The hyperfine ground state of a donor with 47 nuclei

A spin 1/2, S₁, has H = Σ A S₁·I (model values, MHz) with 1 × ³¹P (I = 1/2, A = 60), 2 × ²⁹Si (I = 1/2, A = 40), 2 × ²⁹Si (I = 1/2, A = 30), 6 × ²⁹Si (I = 1/2, A = 15), 12 × ²⁹Si (I = 1/2, A = 12) and 24 × ²⁹Si (I = 1/2, A = 4). Bound the lowest energy E₀.

Bounds are rounded outwards (lower ones down, upper ones up), term by term in the sums for δ. Errors come from the printed bounds.

E₀ is at least the sum of the minima of H's parts, and for spins a ≤ b a dot product lies between −a(b+1) and ab. Nucleus by nucleus, E₀ ≥ −60×(1/2)×(1/2 + 1) − 2×40×(1/2)×(1/2 + 1) − 2×30×(1/2)×(1/2 + 1) − 6×15×(1/2)×(1/2 + 1) − 12×12×(1/2)×(1/2 + 1) − 24×4×(1/2)×(1/2 + 1) = −397.5.

Call the groups' total spins S₂ to S₇. A star of bonds has no sign problem, so by Perron–Frobenius the ground state has each at its largest size, K = 1/2 for S₂, 2×1/2 = 1 for S₃, 2×1/2 = 1 for S₄, 6×1/2 = 3 for S₅, 12×1/2 = 6 for S₆ and 24×1/2 = 12 for S₇. Lieb–Mattis gives its total spin, S = |1/2 + 1 + 1 + 3 + 6 + 12 − 1/2| = 23. The collinear state gives E₀ ≤ −(1/2)×(60×1/2 + 40×1 + 30×1 + 15×3 + 12×6 + 4×12) = −132.5, and group by group E₀ ≥ −60×(1/2)×(1/2 + 1) − 40×(1/2)×(1 + 1) − 30×(1/2)×(1 + 1) − 15×(1/2)×(3 + 1) − 12×(1/2)×(6 + 1) − 4×(1/2)×(12 + 1) = −213.

Slice the couplings into nested layers, each with one coupling to a sum of spins S(…):
  20 S₁·S₂ ≥ −20×(1/2)×(1/2 + 1) = −15
  10 S₁·S(2,3) ≥ −10×(1/2)×(3/2 + 1) = −12.5
  15 S₁·S(2,3,4) ≥ −15×(1/2)×(5/2 + 1) = −26.25
  3 S₁·S(2,3,4,5) ≥ −3×(1/2)×(11/2 + 1) = −9.75
  8 S₁·S(2…6) ≥ −8×(1/2)×(23/2 + 1) = −50
  4 S₁·S(2…7) ≥ −4×(1/2)×(47/2 + 1) = −49
So E₀ ≥ −162.5.

For spin 1/2 and A > 0 the ground state has every group up and the central spin down, mixed with single flip-flops. Its energy is −ΣAK/2 − δ, where the secular equation reads δ = Σ A²K/(2ΣAK + 2δ − A). Here 2ΣAK = 530 and A²K = 60²×1/2 = 1800, 40²×1 = 1600, 30²×1 = 900, 15²×3 = 675, 12²×6 = 864, 4²×12 = 192. The right side falls with δ, so upper and lower bounds alternate, starting from half the largest A:
  δ ≤ 30 gives δ ≥ 1800/530 + 1600/550 + 900/560 + 675/575 + 864/578 + 192/586 ≥ 3.39 + 2.9 + 1.6 + 1.17 + 1.49 + 0.32 = 10.87
  δ ≥ 10.87 gives δ ≤ 1800/491.74 + 1600/511.74 + 900/521.74 + 675/536.74 + 864/539.74 + 192/547.74 ≤ 3.67 + 3.13 + 1.73 + 1.26 + 1.61 + 0.36 = 11.76
  δ ≤ 11.76 gives δ ≥ 1800/493.52 + 1600/513.52 + 900/523.52 + 675/538.52 + 864/541.52 + 192/549.52 ≥ 3.647 + 3.115 + 1.719 + 1.253 + 1.595 + 0.349 = 11.678
  δ ≥ 11.678 gives δ ≤ 1800/493.356 + 1600/513.356 + 900/523.356 + 675/538.356 + 864/541.356 + 192/549.356 ≤ 3.649 + 3.117 + 1.72 + 1.254 + 1.596 + 0.35 = 11.686
So E₀ ≥ −(530/4 + 11.686) = −144.186, and E₀ ≤ −144.178.

From above, couple spins of sizes a and b to c (a ⊗ b → c), step by step. In a coupled state Sᵢ acts as gᵢS(X) (projection theorem), with g = 1 at first. Joining X to Y adds the energy G times the product S(X)·S(Y), where G = Σ A gᵢgⱼ over the bonds between them:
  Align S(2…6) to 23/2: g = 1/23 for spin 1/2, 2/23 for spin 1, 6/23 for spin 3 and 12/23 for spin 6.
  S₁ with S(2…6), 1/2 ⊗ 23/2 → 11: product (132 − 0.75 − 143.75)/2 = −6.25, G = 60×(1/23) + 40×(2/23) + 30×(2/23) + 15×(6/23) + 12×(12/23) = 434/23, energy −5425/46; g scales by (0.75 − 6.25)/132 = −1/24 and 25/24.
  S(1…6) with S₇, 11 ⊗ 12 → 23: product (552 − 132 − 156)/2 = 132, G = 4×(−1/24) = −1/6, energy −22.
So E₀ ≤ −5425/46 − 22 = −6437/46, with S = 23.

Diagonalizing 7 states certifies −144.1840 ≤ E₀ ≤ −144.1839 MHz. Measured from the upper end, and relative to the 11.6839 that it gains below the collinear state, the errors are 2168% for nuclei, 589% for groups, 157% for layers, 0.018% for δ's lower bound on E₀ and 36% for the coupled state. At total Sᶻ = 23, ⟨Sᶻ⟩ ≈ −0.457 for S₁, 0.486 for S₂, 0.988 for S₃, 0.994 for S₄, 2.996 for S₅, 5.994 for S₆ and 11.999 for S₇.